The vorticity at which a superconducting disc nucleates in a non-uniform field

The linearized Ginzburg–Landau operator H = (−i∇ − A)² − 6r² acts on the continuum disc r < 1, with ∂ψ/∂r = 0 at r = 1. The field is B = −2 + 12r², plus a line of 0.25 flux quanta at the centre, where ψ vanishes, so A_φ = 0.25/r − r + 3r³. Which angular factor e^(imφ) has the lowest level E, and what is E?

Bounds are rounded outwards (lower ones down, upper ones up). Gaps come from the printed numbers.

The enclosed flux is Φ = 0.25 − r² + 3r⁴ quanta, and sector m has the potential (m − Φ)²/r² − 6r². Since 1/6 ≤ Φ ≤ 2.25, any m < 0 or m > 3 has a higher potential everywhere than the nearer of those two, and can't be lowest. Put x = r² and write the radial function as r^|m − 0.25| f(x). For f > 0 obeying the boundary conditions, a sector's lowest level lies within the range of Hf/f (Barta). When its numerator and denominator are expanded in x^j(1 − x)^(n − j), with n the larger degree, Hf/f is a weighted mean of the ratios of their coefficients. Numerical solutions suggest separating the sectors at −1.54.

m = 1: Hf = [−8x f″ − 14f′ + (3 − 19x − 12x² + 18x³)f]/2, with f′(1) = −(3/8)f(1).
  f = 73 + 32x − 25x² − 25x³ + 18x⁴ − x⁶, f′ = 32 − 50x − 75x² + 72x³ − 6x⁵,
  Hf/f = (−229 − 191x + 691x² − 1406x³ + 1405x⁴ − 168x⁵ − 669x⁶ + 343x⁷ + 12x⁸ − 18x⁹)/(146 + 64x − 50x² − 50x³ + 36x⁴ − 2x⁶).
The ratios are −229/146 ≈ −1.568, −2252/1378 ≈ −1.634, −9081/5718 ≈ −1.588, −21153/13656 ≈ −1.549, −32070/20666 ≈ −1.552, −32272/20556 ≈ −1.570, −21158/13456 ≈ −1.572, −8793/5602 ≈ −1.570, −2144/1350 ≈ −1.588, −230/144 ≈ −1.597, all below −1.54.

m = 0: Hf = [−8x f″ − 10f′ − (1 + 7x + 12x² − 18x³)f]/2, with f′(1) = −(1/8)f(1).
  f = 57 + 11x − 9x² − 13x³ + 11x⁴ − x⁵, f′ = 11 − 18x − 39x² + 44x³ − 5x⁴,
  Hf/f = (−167 − 86x + 262x² − 526x³ + 596x⁴ − 82x⁵ − 359x⁶ + 210x⁷ − 18x⁸)/(114 + 22x − 18x² − 26x³ + 22x⁴ − 2x⁵).
The ratios are −167/114 ≈ −1.46, −1422/934 ≈ −1.52, −5016/3328 ≈ −1.51, −10112/6712 ≈ −1.51, −12804/8372 ≈ −1.53, −10080/6620 ≈ −1.52, −4841/3250 ≈ −1.49, −1366/910 ≈ −1.50, −170/112 ≈ −1.52, all above −1.54.

m = 2: Hf = [−8x f″ − 22f′ + (7 − 31x − 12x² + 18x³)f]/2, with f′(1) = −(7/8)f(1).
  f = 15 − 7x, f′ = −7,
  Hf/f = (259 − 514x + 37x² + 354x³ − 126x⁴)/(30 − 14x).
The ratios are 259/30 ≈ 8.63, 522/106 ≈ 4.92, 49/138 ≈ 0.36, −78/78 ≈ −1.00, 10/16 ≈ 0.63, all above −1.54.

m = 3: Hf = [−8x f″ − 30f′ + (11 − 43x − 12x² + 18x³)f]/2, with f′(1) = −(11/8)f(1).
  f = 19 − 11x, f′ = −11,
  Hf/f = (539 − 938x + 245x² + 474x³ − 198x⁴)/(38 − 22x).
The ratios are 539/38 ≈ 14.18, 1218/130 ≈ 9.37, 665/162 ≈ 4.10, 306/86 ≈ 3.56, 122/16 ≈ 7.63, all above −1.54.

So the ground state has m = 1. Polynomials fitted to flatten Hf/f about the numerical energies, checked exactly, for it and for m = 0, which lies about 0.0687 higher:
degree | E ≥ | E ≤ | m = 0 level ≥ | ≤ | E's gap/splitting | seconds
3 | −1.96 | −1.14 | −1.79 | −1.21 | 12 | 0.01
4 | −1.618 | −1.538 | −1.525 | −1.493 | 1.2 | 0.01
6 | −1.5785 | −1.5758 | −1.5097 | −1.5073 | 0.039 | 0.01
8 | −1.577212 | −1.577176 | −1.508509 | −1.508494 | 5.2e-4 | 0.02
11 | −1.577193603 | −1.577193545 | −1.508501493 | −1.508501452 | 8.4e-7 | 0.05

The candidate sectors' lowest levels are about −1.5085 (m = 0), −1.5772 (m = 1), 1.212 (m = 2) and 6.131 (m = 3).

The lowest sector as B is scaled, with the flux line fixed:
factor | m | lower | upper
0.3 | 0 | −2.5721 | −2.5720
0.55 | 0 | −2.2834 | −2.2833
0.85 | 0 | −1.8001 | −1.8000
1 | 1 | −1.5772 | −1.5771
1.1 | 1 | −1.4826 | −1.4825